Testing second-order perturbation theory for a quadratic-plus-quartic potential on the line

(a) A particle on the line has H = −d²/dx² + V with V = x⁴ + 4x² (ħ²/2m = 1). E₀ is its lowest energy. Let C be the energy through second order in P = x⁴. First order is too high and the second-order term is negative, which suggests E₀ ≥ C. Prove or refute this.
(b) E₀ is its lowest energy among odd states. The rest is as in (a).

Bounds are rounded outwards (lower ones down, upper ones up), energy variances are rounded up, and in the proof C is rounded towards E₀. Gaps and percentages come from the rounded numbers as printed.

(a) The ground state has no node, so work among even states. By symmetry all formulas are written for x > 0.

Without P the state is φ = e^(−x²), at energy 2. Averaging over the normalized φ², ⟨xⁿ⁺²⟩/⟨xⁿ⟩ = (n + 1)/4, so ⟨x²⟩ = 1/4, ⟨x⁴⟩ = 3/16, ⟨x⁶⟩ = 15/64 and ⟨x⁸⟩ = 105/256. Then the first order is ⟨x⁴⟩ = 3/16. The correction gφ solves −g″ + 4xg′ = 3/16 − x⁴, and matching powers gives g = −x⁴/16 − 3x²/32. The second order is
  ⟨g(P − 3/16)⟩ = ⟨−x⁸/16 − 3x⁶/32 + 3x⁴/256 + 9x²/512⟩ = −105/4096 − 45/2048 + 9/4096 + 9/2048 = −21/512
so C = 2 + 3/16 − 21/512 = 1099/512 < 2.1465.

Let E₁ be the next level in this sector. The harmonic potential V₀ = 25x²/4 has levels eₙ = (5/2)(4n + 1). Since
  V − V₀ + 11/8 = x⁴ − 9x²/4 + 11/8 = (x² − 9/8)² + 7/64 ≥ 0
min–max gives E₁ ≥ 25/2 − 11/8 = 89/8. If E₁ ≥ ρ, then (H − E₀)(H − ρ) ≥ 0, so a state of mean energy η < ρ and variance σ² gives Temple's bounds η − σ²/(ρ − η) ≤ E₀ ≤ η.

For ψ = φ = e^(−7x²/6), (H − 7/3)ψ = (x⁴ − 13x²/9)φ. Averaging over the normalized φ², ⟨xⁿ⁺²⟩/⟨xⁿ⟩ = 3(n + 1)/14, so ⟨x²⟩ = 3/14, ⟨x⁴⟩ = 27/196, ⟨x⁶⟩ = 405/2744 and ⟨x⁸⟩ = 1215/5488. Then
  (ψ, (H − 7/3)ψ) = ⟨x⁴ − 13x²/9⟩ = 27/196 − 13/42 = −101/588
  ‖(H − 7/3)ψ‖² = ⟨x⁸ − 26x⁶/9 + 169x⁴/81⟩ = 1215/5488 − 585/1372 + 169/588 = 1357/16464
so η = 7/3 − 101/588 = 1271/588 and σ² = 1357/16464 − (101/588)² < 0.053. Thus E₀ ≥ 1271/588 − 0.053/(89/8 − 1271/588) > 2.1556. That exceeds C, so the claim is true here.

So 2.1556 ≤ E₀ ≤ 2.1616, a gap of 0.28% of the zero-point energy. Numerically (uncertified) E₀ ≈ 2.15882. On the same scale the lower bound misses it by 0.15%, and the upper by 0.13%. C ≈ 2.14648 lies below the numerical E₀ by 0.57% of that scale.

(b) Writing ψ = xf(|x|) makes f a radial function in 3 dimensions, with ∇²f = f″ + 2f′/x and weight x². Below, x stands for |x|.

Without P the state is φ = e^(−x²), at energy 6. Averaging over the normalized φ², ⟨xⁿ⁺²⟩/⟨xⁿ⟩ = (n + 3)/4, so ⟨x²⟩ = 3/4, ⟨x⁴⟩ = 15/16, ⟨x⁶⟩ = 105/64 and ⟨x⁸⟩ = 945/256. Then the first order is ⟨x⁴⟩ = 15/16. The correction gφ solves −∇²g + 4xg′ = 15/16 − x⁴, and matching powers gives g = −x⁴/16 − 5x²/32. The second order is
  ⟨g(P − 15/16)⟩ = ⟨−x⁸/16 − 5x⁶/32 + 15x⁴/256 + 75x²/512⟩ = −945/4096 − 525/2048 + 225/4096 + 225/2048 = −165/512
so C = 6 + 15/16 − 165/512 = 3387/512 < 6.6153.

For real W(x), integrating ‖f′ + Wf‖² by parts gives H = A†A + U, with A = d/dx + W and U = V + div W − W², where div W = W′ + 2W/x (it is enough to treat f that vanish near x = 0). As A†A ≥ 0, E₀ ≥ inf U, and a number lies under U if the difference can be written with no negative term. With W = kx² + bx + a, U = (1 − k²)x⁴ − 2bkx³ + (−2ak − b² + 4)x² + (4k − 2ab)x + 3b − a² + 2a/x, and inf U is largest near a = 0.0699, b = 1.96 and k = 0.406. For W = 2x²/5 + 39x/20 + 3/40,
  div W = 8x/5 + 117/20 + 3/(20x) and W² = 4x⁴/25 + 39x³/25 + 309x²/80 + 117x/400 + 9/1600
  U = 21x⁴/25 − 39x³/25 + 11x²/80 + 523x/400 + 9351/1600 + 3/(20x)
  x(U − 167/25) = 21x⁵/25 − 39x⁴/25 + 11x³/80 + 523x²/400 − 1337x/1600 + 3/20 = (x − 5/12)²[(x − 1)²(21x/25 + 41/50) + 3x/40 + 47/1440] + 67x/86400 + 409/207360 ≥ 0
so E₀ ≥ 167/25 = 6.68. That exceeds C, so the claim is true here.

Upper bound. The mean energy of any trial state is at least E₀. The state f = e^(−ax²/2) has ⟨xⁿ⁺²⟩/⟨xⁿ⟩ = (n + 3)/(2a), and kinetic energy 3a/2. So ⟨H⟩ = 3a/2 + 15/(4a²) + 6/a, which has a minimum near a = 2.46, and a = 5/2 gives E₀ ≤ 15/4 + 3/5 + 12/5 = 27/4 = 6.75.

A more flexible state does better. Take f = (1 + 3x²/8)φ with φ = e^(−3x²/2), so that f′/φ = −9x³/8 − 9x/4. Averaging over the normalized φ², ⟨xⁿ⁺²⟩/⟨xⁿ⟩ = (n + 3)/6, so ⟨x²⟩ = 1/2, ⟨x⁴⟩ = 5/12, ⟨x⁶⟩ = 35/72 and ⟨x⁸⟩ = 35/48. Then
  norm = ⟨9x⁴/64 + 3x²/4 + 1⟩ = 15/256 + 3/8 + 1 = 367/256
  kinetic = ⟨81x⁶/64 + 81x⁴/16 + 81x²/16⟩ = 315/512 + 135/64 + 81/32 = 2691/512
  potential = ⟨9x⁸/64 + 21x⁶/16 + 4x⁴ + 4x²⟩ = 105/1024 + 245/384 + 5/3 + 2 = 4513/1024
and E₀ ≤ (2691/512 + 4513/1024)/(367/256) = 9895/1468 < 6.7405.

So 6.6800 ≤ E₀ ≤ 6.7405, a gap of 0.90% of the height above the bottom of the well. Numerically (uncertified) E₀ ≈ 6.73958. On the same scale the lower bound misses it by 0.88%, and the upper bounds 6.7500 and 6.7405 by 0.15% and 0.014%. C ≈ 6.61523 lies below the numerical E₀ by 1.8% of that scale.